¹⁰Li in Elliott's model with spin–orbit coupling and pairing: Casimir bounds

¹⁰Li is modelled as one proton and five neutrons in the p shell, a finite basis of three oscillator orbitals, outside ⁴He. In MeV,
H = −0.1 Q·Q − 2 Σl·s − 0.2 P,
where Q = Σ √(16π/5) r²Y₂ is Elliott's quadrupole operator within the shell (oscillator length 1), Σl·s is the spin–orbit coupling, and P is isovector pairing, which has the eigenvalue 3 on one fully coherent L = S = 0 pair. Bound the ground-state energy E.

Bounds are rounded outwards (lower ones down, upper ones up). Gaps come from the printed numbers.

E is at least the sum of the terms' separate minima, which group theory bounds. Q·Q = 4C − 3L(L + 1) ≤ 4C, with the SU(3) Casimir C = λ² + μ² + λμ + 3λ + 3μ. The orbital symmetry is a Young diagram of 6 boxes, with at most four columns (for the four spin–isospin states), the first two holding at least 5. Its greatest C comes from giving its rows to orbitals (n_z, n_x, n_y) in an extreme order, with λ = Σ(n_z − n_x) and μ = Σ(n_x − n_y). For [3 2 1],
3·(1,0,0) + 2·(0,1,0) + (0,0,1) = (3, 2, 1), so (λ, μ) = (1, 1) and C = 9.
The two diagrams are:
diagram | quanta | (λ, μ) | C | −0.4 C
[3 2 1] | (3, 2, 1) | (1, 1) | 9 | −3.6
[2 2 2] | 2·(1,0,0) + 2·(0,1,0) + 2·(0,0,1) = (2, 2, 2) | (0, 0) | 0 | 0

Next, l·s is 1/2 in p3/2 and −1 in p1/2. Filling in that order with protons and with neutrons, Σl·s ≤ [1·(1/2)] + [4·(1/2) + 1·(−1)] = 3/2. The SO(5) quasi-spin Casimir gives P = (6 − v)(12 − v)/8 + [t(t + 1) − T(T + 1)]/2, when v nucleons of isospin t are unpaired. For T ≥ 2, its greatest values are 3 at (v, t, T) = (0, 0, 3), 3 at (2, 1, 2) and 2 at (2, 0, 2). Together, E ≥ −3.6 − 2·(3/2) − 0.2·3 = −7.2 MeV.

The density-matrix conditions DQG (⟨O†O⟩ ≥ 0 for O quadratic in the nucleon operators) and T1, T2 (⟨O†O + OO†⟩ ≥ 0 for cubic O), averaged over isospin with ⟨T²⟩ ≥ 6, treat the terms together. The caps Q·Q ≤ 36, Σl·s ≤ 3/2 and P ≤ 3 can be added to them. Gaps to the best upper bound are shares of the quadrupole energy's cap, 3.6 MeV, and the relaxations' means are uncertified.
method | bound | gap | ⟨Q·Q⟩ | ⟨Σl·s⟩ | ⟨P⟩ | time
separate minima | ≥ −7.20 | 38% | – | – | – | –
DQG | ≥ −9.37 | 98% | 61.79 | 1.08 | 5.12 | 30 ms
DQG, caps | ≥ −7.20 | 38% | 36.00 | 1.50 | 3.00 | 30 ms
DQG, T1, T2 | ≥ −8.76 | 81% | 49.76 | 1.37 | 5.23 | 80 ms
DQG, T1, T2, caps | ≥ −7.16 | 36% | 36.00 | 1.48 | 3.00 | 70 ms
Hartree–Fock | ≤ −5.52 | – | 20.58 | 1.49 | 2.50 | 60 ms
diagonalization | ≤ −5.85 | – | 25.80 | 1.37 | 2.61 | 6 ms

The DQG optimum exceeds Q·Q's cap by 25.79 and P's cap by 2.12. Adding one cap alone raises its bound to −8.07 for Q·Q and −8.09 for P, and the other changes nothing to these digits. With T1 and T2, the optimum exceeds Q·Q's cap by 13.76 and P's cap by 2.23. Bounding only the mean of T² admits states of lower isospin, for which these caps needn't hold. In the best trial state, the terms fall short of their caps by 0.1·(36 − 25.80) ≈ 1.02 MeV (Q·Q), 2·(1.5 − 1.37) ≈ 0.26 MeV (Σl·s) and 0.2·(3 − 2.61) ≈ 0.08 MeV (P). In all, −7.16 ≤ E ≤ −5.85 MeV, with the lower bound from the row for DQG, T1, T2 and caps, whose own certificate isn't printed. Any other diagram raises the separate minima by at least 3.6, and E is at most 1.35 above them, so the ground state has weight at least 1 − 1.35/3.6 ≥ 0.62 in [3 2 1].